Local-energy lower bounds in the S sector of charges −2, −1, +4 with masses 1, 1, 3

Particles 1, 2 and 3 have charges −2, −1, +4 and masses 1, 1, 3, and move in continuous space. With ħ = 1,
H = p₁²/2 + p₂²/2 + p₃²/6 − 8/r₁ − 4/r₂ + 2/r₁₂,
where r₁ and r₂ are measured from particle 3 and p₃ = −p₁ − p₂.
The S sector has L = 0 and even parity. Its continuum starts at E∞ = −24, the 1s energy of the pair (1, 3), whose reduced mass is 0.75. Bound the bottom E₁ of its spectrum from below without knowing any higher level, with gaps relative to the binding energy B = E∞ − E₁.

Bounds and the final range are rounded outwards (lower ends down, upper ends up). Gaps come from the printed numbers.

Barta's inequality. Take φ = exp(−S), which needn't be normalizable. Writing ψ = φf gives ⟨H⟩ = ∫ |φ|² Σᵢ|∇ᵢf|²/(2mᵢ) + ⟨Hφ/φ⟩, so E₁ is at least the infimum of the local energy Hφ/φ = V + Σᵢ(ΔᵢS − |∇ᵢS|²)/(2mᵢ). The poles of the potential V cancel if S's slope in each distance is exactly that pair's reduced mass times its attraction, here 0.75 × 8, 0.75 × 4 and −0.5 × 2. That gives S₀ = 6r₁ + 3r₂ − r₁₂ and, with θᵢ the angle at particle i,
Hφ/φ = −31 + 6 cos θ₁ + 3 cos θ₂ − 6 cos θ₃.
This is least on a straight line, since a stationary triangle would need all three cosines' coefficients to share a strict sign. With particle 1, 2 or 3 in the middle it is −40, −34 or −16, so E₁ ≥ −40. Dropping the repulsion and p₃² gives −40, which is the same. From above, 140 Hylleraas terms give E₁ ≤ −25.8844, which sets the scale B ≈ 1.884.

Cubic corrections. Take S = S₀ + P/(ℓ² + r₁² + r₂²) with ℓ = 0.4, where the cubic P leaves those slopes unchanged wherever two particles meet. Hφ/φ is concave in P, so the best P solves a convex problem. Its terms were dropped one at a time, always the one least missed on a sample of triangles. The table admits them in the reverse order, and gives the best bound so far:
term added | E₁ ≥ | gap/B
r₁₂² | −40 | 7.5
r₂(r₁² − r₁₂²) | −36 | 5.4
r₁³ | −32 | 3.2
r₂³ | −31.41 | 2.9
[r₁r₂(r₁ + r₂ − r₁₂) + r₁₂(r₁² + r₂²)/2] | −31.39 | 2.9
r₁₂³ | −31.09 | 2.8
r₁(r₂² − r₁₂²) | −29.62 | 2.0
r₁² | −29.3 | 1.8
r₂² | −28.91 | 1.6
r₁₂(r₁² − r₂²) | −28.91 | 1.6
With all the terms, ℓ = 0.09 gives −29.88, ℓ = 0.8 gives −29.37 and ℓ = 2 gives −31.69.

Certificates. Clearing denominators turns Hφ/φ − E into a polynomial of degree 11, and its Bernstein coefficients are checked to be nonnegative on boxes of size and shape that cover all triangles, however large. With P's coefficients rounded, which can cost a little,
P = 0.37r₁₂² − 0.84r₂(r₁² − r₁₂²) proves E₁ ≥ −36;
P = 0.32r₁₂² − 0.77r₁³ − 0.6r₂(r₁² − r₁₂²) proves E₁ ≥ −32.02;
P = 0.339r₁² + 0.267r₂² + 0.209r₁₂² − 1.61r₁³ − 0.988r₂³ − 0.504r₁₂³ − 0.809r₁(r₂² − r₁₂²) − 1.15r₂(r₁² − r₁₂²) + 1.04[r₁r₂(r₁ + r₂ − r₁₂) + r₁₂(r₁² + r₂²)/2] proves E₁ ≥ −28.91. On a few triangles, the local energy of S₀ compares as follows with that for the last P, whose three parts use the unrounded slopes:
r₁, r₂, r₁₂ | Hφ/φ for S₀ | S's three slopes | V | terms linear in S | quadratic term | Hφ/φ
0.1, 0.2, 0.1 | −40.0 | 6.06, 2.99, −0.552 | −80.0 | 91.0 | −38.5 | −27.5
0.1, 0.2, 0.2 | −28.4 | 6.07, 3.09, −0.273 | −90.0 | 98.6 | −31.4 | −22.8
0.1, 0.2, 0.3 | −16.0 | 6.13, 3.26, −0.138 | −93.33 | 102.66 | −24.22 | −14.89
0.1, 0.5, 0.6 | −16.0 | 6.03, 2.35, 0.373 | −84.67 | 86.14 | −26.45 | −24.98
0.2, 0.1, 0.1 | −34.0 | 5.74, 3.11, −0.585 | −60.0 | 68.1 | −33.1 | −25.0
0.2, 1, 1 | −28.1 | 5.90, 1.77, 0.552 | −42.00 | 41.79 | −27.24 | −27.45
0.3, 0.4, 0.5 | −25.0 | 5.32, 2.63, 0.314 | −32.67 | 29.94 | −25.28 | −28.01
0.5, 0.2, 0.4 | −30.3 | 4.57, 3.13, 0.0660 | −31.0 | 32.5 | −23.8 | −22.3

What holds the cubic bound down at ℓ = 0.4. The dual optimum (uncertified) is a distribution over the triangles where Hφ/φ is least. Each row merges nearby triangles and shows the heaviest:
weight | r₁, r₂, r₁₂
56% | 0.242, 0.491, 0.611
15% | 0.169, 0.169, ≈ 0 (flat)
11% | infinitely large, as 1.00 : 1.00 : ≈ 0 (flat)
11% | infinitely large, as ≈ 0 : 1.00 : 1.00 (flat)
4% | ≈ 0, 0.450, 0.450 (flat)
3% | 0.291, ≈ 0, 0.291 (flat)
< 1% | all others

Higher degrees. Take S = S₀ + P/(ℓ² + r₁² + r₂²)ⁿ, with P of degree 2n + 1 and ℓ from a coarse scan:
n | coefficients | ℓ | E₁ ≥ | gap/B | seconds
1 | 10 | 0.4 | −28.91 | 1.6 | 0.9
2 | 40 | 0.4 | −26.242 | 0.19 | 5
3 | 98 | 0.4 | −25.9442 | 0.032 | 40
So −25.9442 ≤ E₁ ≤ −25.8844. The binding energy lies between 1.8844 and 1.9442.